Which excitation classes a density-matrix bound needs: phosphorus pentafluoride (PF₅), (8e, 8o)

The model geometry is D3h, with these bond lengths in Å: P–F1, P–F4, P–F5 1.56; P–F2, P–F3 1.59. H is the Coulomb Hamiltonian of 8 electrons in the 8 natural orbitals of a ¹A₁ CASSCF/cc-pVDZ solution, with 26 inner orbitals (12 a₁, 2 a₂, 6 b₁, 6 b₂) kept full. This finite model is defined by its integrals in double precision, and its lower bounds say nothing about the continuum.

Orbitals (C2v labels; main atomic weights):
1 (b₂): σ(P–F2, P–F3); F2/F3 2p 75%, P 3p 21%
2 (a₁): σ(P–F); F1/F4/F5 2p 68%, P 3s 16%
3 (a₁): σ(P–F1); F1 2p 51%, F4/F5 2p 26%
4 (b₁): σ(P–F4, P–F5); F4/F5 2p 77%, P 3p 15%
5 (a₁): σ*(P–F); P 3s 48%, F1/F4/F5 2p 21%, non-valence 16%
6 (a₁): σ*(P–F1); P 3p 43%, F1 2p 8%, non-valence 35%
7 (b₁): σ*(P–F4, P–F5); P 3p 43%, F4/F5 2p 12%, non-valence 35%
8 (b₂): σ*(P–F2, P–F3); P 3p 51%, F2/F3 2p 16%, non-valence 22%

The determinant Φ with occupations |22220000⟩ lies at −838.0489 hartree. E is H's lowest singlet eigenvalue, in millihartree (mEh) from there, and −E will be called the correlation energy. If operators are sorted by whether each index is filled or empty in Φ, which classes tighten the lower bound?

Energy bounds are rounded outwards (lower ones down, upper ones up). The gaps and percentages that follow come from the printed numbers.

⟨H⟩ is linear in the one- and two-electron density matrices (the moments), so its minimum under conditions that every state obeys is a lower bound, here certified in interval arithmetic. The minimizing moments are called the optimum. With annihilators a, occupations n = a†a and their total N, ⟨B†B⟩ ≥ 0 for any linear combination B of monomials aa (D), a†a† (Q) or a†a (G). For aaa (T1) or a†aa (T2), the three-electron terms cancel in ⟨B†B + BB†⟩ ≥ 0. The moments are spin-invariant, and obey the sum rules ⟨X(N − 8)⟩ = ⟨XS_z⟩ = 0 for X = 1 or a†a.

Full CI (492 ¹A₁ functions) gives a state Ψ with the leading weights |22220000⟩ 0.972, |21121100⟩ 0.0040, |21211010⟩ 0.0040, |22111010⟩ 0.0021, |02220002⟩ 0.0019, |22200020⟩ 0.0018 and occupations 1.996, 1.984, 1.982, 1.982, 0.023, 0.014, 0.014, 0.004. Ψ proves E ≤ −65.9701 and is numerically exact, so a lower bound's gap to that is its own slack. DQG gives E ≥ −69.21 in 0.2 s, a gap of 3.2399 mEh, or 4.9% of the correlation energy.

Write o for an annihilator on the filled orbitals 1, 2, 3 and 4, and v for one on the empty 5, 6, 7 and 8. The column Φ has ⟨B†B⟩, or ⟨B†B + BB†⟩, in Φ for a monomial B on distinct spin orbitals. Moments are uncertified. Barring one class of monomials from the B of DQG gives:
class | monomials | Φ | E ≥ without it | factor on the gap
oo (D) | C(8,2) = 28 | 1 | −70.25 | ×1.32
ov (D) | 8×8 = 64 | 0 | −69.92 | ×1.22
vv (D) | C(8,2) = 28 | 0 | −70.54 | ×1.41
o†o† (Q) | C(8,2) = 28 | 0 | −69.66 | ×1.14
o†v† (Q) | 8×8 = 64 | 0 | −69.43 | ×1.07
v†v† (Q) | C(8,2) = 28 | 1 | −69.62 | ×1.13
o†o (G) | 8×8 = 64 | 0 | −70.06 | ×1.26
o†v (G) | 8×8 = 64 | 0 | −106.3 | ×12.4
v†o (G) | 8×8 = 64 | 1 | −106.2 | ×12.4
v†v (G) | 8×8 = 64 | 0 | −70.80 | ×1.49

Without vv, the optimum violates D, for example on orbitals 6 [σ*(P–F1)] and 7 [σ*(P–F4, P–F5)]. Take B₁ = a₇↓a₇↑ and B₂ = a₆↓a₆↑.
rounded mean of | Ψ | optimum
B₁†B₁ = n₇↑n₇↓ | 0.0031 | 0.0017
B₂†B₂ = n₆↑n₆↓ | 0.0031 | 0.0017
B₁†B₂ = a†₇↑a†₇↓a₆↓a₆↑ | 0.0011 | −0.0034
In the last column the cross term's size exceeds the Cauchy–Schwarz limit √(0.0017×0.0017) = 0.0017. For B = B₁ + B₂, ⟨B†B⟩ = 0.0017 + 0.0017 − 2×0.0034 = −0.0034, against 0.0084 in Ψ.

Without o†o†, the optimum violates Q, for example on orbitals 1 [σ(P–F2, P–F3)], 3 [σ(P–F1)] and 5 [σ*(P–F)]. Take B₁ = a†₅↑a†₅↓, B₂ = a†₃↑a†₃↓ and B₃ = a†₁↑a†₁↓.
rounded mean of | Ψ | optimum
B₁†B₁ = (1−n₅↑)(1−n₅↓) = 1 − n₅↑ − n₅↓ + n₅↑n₅↓ | 0.9824 | 0.9838
B₂†B₂ = (1−n₃↑)(1−n₃↓) = 1 − n₃↑ − n₃↓ + n₃↑n₃↓ | 0.0048 | 0.0045
B₃†B₃ = (1−n₁↑)(1−n₁↓) = 1 − n₁↑ − n₁↓ + n₁↑n₁↓ | 0.0020 | 0.0032
B₁†B₂ = a₅↓a₅↑a†₃↑a†₃↓ = a†₃↑a†₃↓a₅↓a₅↑ | −0.0412 | −0.0431
B₁†B₃ = a₅↓a₅↑a†₁↑a†₁↓ = a†₁↑a†₁↓a₅↓a₅↑ | −0.0097 | −0.0433
B₂†B₃ = a₃↓a₃↑a†₁↑a†₁↓ = a†₁↑a†₁↓a₃↓a₃↑ | 0.0005 | −0.0025
For B = B₁ + 8B₂ + 9B₃, the last column gives ⟨B†B⟩ = 0.9838 + 64×0.0045 + 81×0.0032 − 16×0.0431 − 18×0.0433 − 144×0.0025 = −0.2980, against 0.6898 in Ψ.

Without o†v, the optimum violates G, for example on orbitals 2 [σ(P–F)], 3 [σ(P–F1)], 4 [σ(P–F4, P–F5)], 5 [σ*(P–F)], 6 [σ*(P–F1)] and 7 [σ*(P–F4, P–F5)]. Take B₁ = a†₇↑a₄↑, B₂ = a†₅↑a₂↑ and B₃ = a†₃↑a₆↑.
rounded mean of | Ψ | optimum
B₁†B₁ = n₄↑(1−n₇↑) = n₄↑ − n₄↑n₇↑ | 0.988 | 0.989
B₂†B₂ = n₂↑(1−n₅↑) = n₂↑ − n₂↑n₅↑ | 0.985 | 0.989
B₃†B₃ = (1−n₃↑)n₆↑ = n₆↑ − n₃↑n₆↑ | 0.004 | 0.011
B₁†B₂ = a†₄↑a₇↑a†₅↑a₂↑ = −a†₄↑a†₅↑a₇↑a₂↑ | −0.003 | 0.000
B₁†B₃ = a†₄↑a₇↑a†₃↑a₆↑ = a†₃↑a†₄↑a₇↑a₆↑ | 0.002 | 0.105
B₂†B₃ = a†₂↑a₅↑a†₃↑a₆↑ = a†₂↑a†₃↑a₆↑a₅↑ | −0.003 | −0.105
For B = B₁ − B₂ − 7B₃, the last column gives ⟨B†B⟩ = 0.989 + 0.989 + 49×0.011 − 2×0.000 − 14×0.105 − 14×0.105 = −0.423, against 2.105 in Ψ.

Now add one three-index class to DQG. An eigenvalue is the least value of a condition's mean square over B with coefficients of norm 1, here at the DQG optimum (– if above −10⁻⁵).
class | monomials | Φ | eigenvalue | E ≥ | gap closed
ooo (T1) | C(8,3) = 56 | 1 | – | −69.21 | 0%
oov (T1) | C(8,2)×8 = 224 | 0 | −0.0015 | −68.05 | 36%
ovv (T1) | 8×C(8,2) = 224 | 0 | −0.0011 | −68.24 | 30%
vvv (T1) | C(8,3) = 56 | 1 | – | −69.21 | 0%
o†oo (T2) | 8×C(8,2) = 224 | 0 | −0.00087 | −69.06 | 4.6%
o†ov (T2) | 8×8×8 = 512 | 0 | −0.0017 | −68.04 | 36%
o†vv (T2) | 8×C(8,2) = 224 | 1 | – | −69.21 | 0%
v†oo (T2) | 8×C(8,2) = 224 | 1 | – | −69.21 | 0%
v†ov (T2) | 8×8×8 = 512 | 0 | −0.0016 | −67.928 | 40%
v†vv (T2) | 8×C(8,2) = 224 | 0 | −0.00031 | −69.16 | 1.5%

Within v†ov, the DQG optimum violates T2, for example on orbitals 1 [σ(P–F2, P–F3)], 2 [σ(P–F)], 5 [σ*(P–F)] and 8 [σ*(P–F2, P–F3)]. Take B₁ = a†₅↓a₈↑a₂↑ and B₂ = a†₈↓a₈↑a₁↑ (braces are anticommutators).
rounded mean of | Ψ | DQG
{B₁†, B₁} = n₂↑(1−n₅↓)n₈↑ + (1−n₂↑)n₅↓(1−n₈↑) = n₅↓ − n₂↑n₅↓ + n₂↑n₈↑ − n₅↓n₈↑ | 0.00538 | 0.00125
{B₂†, B₂} = n₁↑n₈↑(1−n₈↓) + (1−n₁↑)(1−n₈↑)n₈↓ | 0.00013 | 0.00003
{B₁†, B₂} = −[n₈↑ + (1−n₈↑)]a†₂↑a†₈↓a₅↓a₁↑ = −a†₂↑a†₈↓a₅↓a₁↑ | 0.00054 | 0.00097
In the last column the cross term's size exceeds the Cauchy–Schwarz limit √(0.00125×0.00003) = 0.00019. For B = B₁ − B₂, ⟨B†B + BB†⟩ = 0.00125 + 0.00003 − 2×0.00097 = −0.00066, against 0.00443 in Ψ. Alone, this 2×2 block gives E ≥ −69.05, closing 4.9% of the gap.

Two classes in the same B also bring their cross terms. The best six of the 21 pairs within T1 or T2:
pair | their separate shares | E ≥ | gap closed
o†vv with v†ov | 0% and 40% | −66.555 | 82%
ovv with ooo | 30% and 0% | −66.913 | 71%
o†ov with v†oo | 36% and 0% | −66.930 | 70%
oov with vvv | 36% and 0% | −67.050 | 67%
o†oo with v†ov | 4.6% and 40% | −67.473 | 54%
o†ov with v†vv | 36% and 1.5% | −67.566 | 51%

Across o†vv and v†ov, the DQG optimum violates T2, for example on orbitals 1 [σ(P–F2, P–F3)], 5 [σ*(P–F)] and 8 [σ*(P–F2, P–F3)]. Take B₁ = a†₁↓a₈↓a₅↑ and B₂ = a†₅↓a₈↓a₁↑.
rounded mean of | Ψ | DQG
{B₁†, B₁} = (1−n₁↓)n₅↑n₈↓ + n₁↓(1−n₅↑)(1−n₈↓) = n₁↓ − n₁↓n₅↑ − n₁↓n₈↓ + n₅↑n₈↓ | 0.9865 | 0.9904
{B₂†, B₂} = n₁↑(1−n₅↓)n₈↓ + (1−n₁↑)n₅↓(1−n₈↓) | 0.0002 | 0.0004
{B₁†, B₂} = −[n₈↓ + (1−n₈↓)]a†₅↑a†₅↓a₁↓a₁↑ = −a†₅↑a†₅↓a₁↓a₁↑ | 0.0097 | 0.0316
In the last column the cross term's size exceeds the Cauchy–Schwarz limit √(0.9904×0.0004) = 0.0199. For B = B₁ − 22B₂, ⟨B†B + BB†⟩ = 0.9904 + 484×0.0004 − 44×0.0316 = −0.2064, against 0.6565 in Ψ. Alone, this 2×2 block gives E ≥ −69.13, closing 2.5% of the gap.

Across ovv and ooo, the DQG optimum violates T1, for example on orbitals 1 [σ(P–F2, P–F3)], 2 [σ(P–F)] and 8 [σ*(P–F2, P–F3)]. Take B₁ = a₂↓a₂↑a₁↑ and B₂ = a₈↓a₈↑a₁↑.
rounded mean of | Ψ | DQG
{B₁†, B₁} = n₁↑n₂↑n₂↓ + (1−n₁↑)(1−n₂↑)(1−n₂↓) = 1 − n₁↑ − n₂↑ − n₂↓ + n₁↑n₂↑ + n₁↑n₂↓ + n₂↑n₂↓ | 0.9847 | 0.9887
{B₂†, B₂} = n₁↑n₈↑n₈↓ + (1−n₁↑)(1−n₈↑)(1−n₈↓) | 0.0002 | 0.0001
{B₁†, B₂} = [n₁↑ + (1−n₁↑)]a†₂↑a†₂↓a₈↓a₈↑ = a†₂↑a†₂↓a₈↓a₈↑ | −0.0077 | −0.0287
In the last column the cross term's size exceeds the Cauchy–Schwarz limit √(0.9887×0.0001) = 0.0099. For B = B₁ + 22B₂, ⟨B†B + BB†⟩ = 0.9887 + 484×0.0001 − 44×0.0287 = −0.2257, against 0.7427 in Ψ. Alone, this 2×2 block gives E ≥ −68.87, closing 10% of the gap.

From the best pair, classes are added according to the eigenvalue that they expose at the last optimum.
added | eigenvalue | spin-adapted operators | E ≥ | gap over −E | DQG gap closed | seconds
o†vv, v†ov | −0.0030 | 280 | −66.555 | 0.89% | 82% | 0.4
o†ov | −0.00043 | 472 | −66.374 | 0.61% | 88% | 0.9
o†oo | −0.00013 | 560 | −66.1614 | 0.29% | 94% | 1.3
v†vv | −0.00005 | 648 | −66.0500 | 0.12% | 98% | 1.7
v†oo | −0.00001 | 736 | −65.9859 | 0.024% | 99.5% | 2.0
ooo, oov, ovv, vvv | not calculated | 960 | −65.9859 | 0.024% | 99.5% | 2.4

With 29% of the operators, o†vv and v†ov bring 82% of what all of T1 and T2 bring.